The order of the low levels of LiHe₂H⁶⁺ (line with spacings R, 2R and R, R = 1.25 bohr)

Two electrons move in the continuum around fixed nuclei: Li, He(1), H and He(2) lie on a line in that order, with spacings R, 2R and R, where R = 1.25. In atomic units Ĥ = h₁ + h₂ + 1/r₁₂, with h = −∇²/2 − 3/r_Li − 2/r_He(1) − 1/r_H − 2/r_He(2). Energies omit the nuclear repulsion, 2/1.25 + 6/1.25 + 2/2.5 + 3/3.75 + 4/3.75 + 6/5 ≈ 10.267. The point group is C∞v, of whose rotations about the z axis only multiples of 45° are used to sort the states. Levels are numbered 1¹Σ⁺, 2¹Σ⁺, … in each sector. How much of their order can be proved?

Bounds are rounded outwards (lower ones down, upper ones up). Gaps come from the printed numbers.

The states of h below −1.74 are counted by the eigenvalues above 1 of its Birman–Schwinger kernel. Expanding that in 1540 Sturmians, with a bound on the rest, shows that eigenvalue number 19 is at most 0.983, so there are only 18: 8×σ + 4×π + δ. Gaussian orbitals |i⟩ approximate those, and 5×σ + 2×π more allow for correlation. Bounds on their residuals prove h ≥ Σ eᵢ|i⟩⟨i| − 1.74(1 − P), where P projects on all 27. These are the main ones used below, with their radius about the centre of charge, their mean inverse distance from each kind of centre (which shows where they sit) and their e:

orbital | √⟨r²⟩ | ⟨1/r_Li⟩ | ⟨1/r_He(1)⟩ | ⟨1/r_H⟩ | ⟨1/r_He(2)⟩ | e
1σ | 1.99 | 2.84 | 0.95 | 0.28 | 0.21 | −6.871
2σ | 1.28 | 1.09 | 2.08 | 0.39 | 0.26 | −4.928
3σ | 2.80 | 0.22 | 0.30 | 1.02 | 1.83 | −4.047
1π | 2.02 | 0.84 | 0.79 | 0.31 | 0.23 | −3.158
4σ | 2.0 | 0.38 | 0.57 | 0.92 | 0.75 | −3.048
5σ | 2.7 | 0.77 | 0.55 | 0.34 | 0.26 | −2.658
2π | 2.3 | 0.43 | 0.48 | 0.52 | 0.40 | −2.385

Without repulsion a configuration has its bare energy, the sum of its e. A state with an electron outside P is only known to lie above −6.871 − 1.74 = −8.611, a ceiling on every bound from these orbitals. Bazley's projection restores part of the repulsion: by Cauchy–Schwarz, 1/r₁₂ is at least the operator that is (Q r₁₂ Q)⁻¹ on a set Q of configurations and 0 elsewhere, so that replacement lowers every level. Here Q holds all 729 products, and the true Ĥ in the same space gives upper bounds (27 s). Each gap is relative to the level's distance below the one-electron ion at −6.867.

level | leading configuration (uncertified) | its bare energy | lower | upper | gap
1¹Σ⁺ | (1σ)² 92% | −6.871 − 6.871 = −13.742 | −12.288 | −12.161 | 2.4%
1³Σ⁺ | 1σ 2σ 99% | −6.871 − 4.928 = −11.799 | −11.048 | −11.027 | 0.50%
2¹Σ⁺ | 1σ 3σ 78% | −6.871 − 4.047 = −10.918 | −10.766 | −10.703 | 1.6%
2³Σ⁺ | 1σ 3σ over 99% | −6.871 − 4.047 = −10.918 | −10.695 | −10.688 | 0.18%
3¹Σ⁺ | 1σ 2σ 70% | −6.871 − 4.928 = −11.799 | −10.688 | −10.638 | 1.3%
3³Σ⁺ | 1σ 4σ 96% | −6.871 − 3.048 = −9.919 | −9.577 | −9.566 | 0.41%
4¹Σ⁺ | 1σ 4σ 93% | −6.871 − 3.048 = −9.919 | −9.562 | −9.546 | 0.60%
1³Π | 1σ 1π 94% | −6.871 − 3.158 = −10.029 | −9.342 | −9.320 | 0.90%
1¹Π | 1σ 1π 87% | −6.871 − 3.158 = −10.029 | −9.285 | −9.247 | 1.6%
4³Σ⁺ | 1σ 5σ 89% | −6.871 − 2.658 = −9.529 | −8.972 | −8.947 | 1.2%
5¹Σ⁺ | 1σ 5σ 74% | −6.871 − 2.658 = −9.529 | −8.935 | −8.895 | 2.0%
2³Π | 1σ 2π 78% | −6.871 − 2.385 = −9.256 | −8.910 | −8.895 | 0.74%
2¹Π | 1σ 2π 69% | −6.871 − 2.385 = −9.256 | −8.898 | −8.877 | 1.0%

The same calculation puts every other level at −8.771 or above, so exactly 5·1 + 2·2 + 4·3 + 2·6 = 33 states lie lower, counting each level's spin and spatial degeneracy. The proved order is 1¹Σ⁺ < 1³Σ⁺ < 2¹Σ⁺ < {2³Σ⁺, 3¹Σ⁺} < 3³Σ⁺ < 4¹Σ⁺ < 1³Π < 1¹Π < 4³Σ⁺ < {5¹Σ⁺, 2³Π, 2¹Π}, with overlapping enclosures in braces. Repulsion puts 2¹Σ⁺ below 3¹Σ⁺, although 1σ 3σ starts 0.881 above 1σ 2σ.

Separate Temple–Lehmann bounds with correlated Gaussians narrow 1¹Σ⁺ to [−12.1703544, −12.1703196], 1³Σ⁺ to [−11.029046, −11.028679], 2¹Σ⁺ to [−10.70600, −10.70548], 3¹Σ⁺ to [−10.64640, −10.64587] and 1³Π to [−9.32552, −9.32355]. That sharpens the order to 1¹Σ⁺ < 1³Σ⁺ < 2¹Σ⁺ < 2³Σ⁺ < 3¹Σ⁺ < 3³Σ⁺ < 4¹Σ⁺ < 1³Π < 1¹Π < 4³Σ⁺ < {5¹Σ⁺, 2³Π, 2¹Π}.

Where one configuration makes up at least half of both a triplet and a singlet of the same symmetry, the best of these enclosures test Hund's rule. The means are those of the pure configuration in each spin:

configuration | levels | ⟨r₁₂⟩ | ⟨1/r₁₂⟩ | singlet − triplet | lower level
1σ 2σ | 1³Σ⁺, 3¹Σ⁺ | 1.44, 1.21 | 0.783, 1.16 | [0.382279, 0.383176] | triplet
1σ 3σ | 2³Σ⁺, 2¹Σ⁺ | 4.61, 4.61 | 0.224, 0.225 | [−0.01800, −0.01048] | singlet
1σ 4σ | 3³Σ⁺, 4¹Σ⁺ | 3.26, 3.25 | 0.372, 0.402 | [0.004, 0.031] | triplet
1σ 1π | 1³Π, 1¹Π | 1.57, 1.46 | 0.754, 0.891 | [0.03855, 0.07852] | triplet
1σ 5σ | 4³Σ⁺, 5¹Σ⁺ | 2.00, 1.97 | 0.611, 0.728 | [0.012, 0.077] | triplet
1σ 2π | 2³Π, 2¹Π | 3.08, 3.06 | 0.415, 0.444 | [−0.003, 0.033] | undecided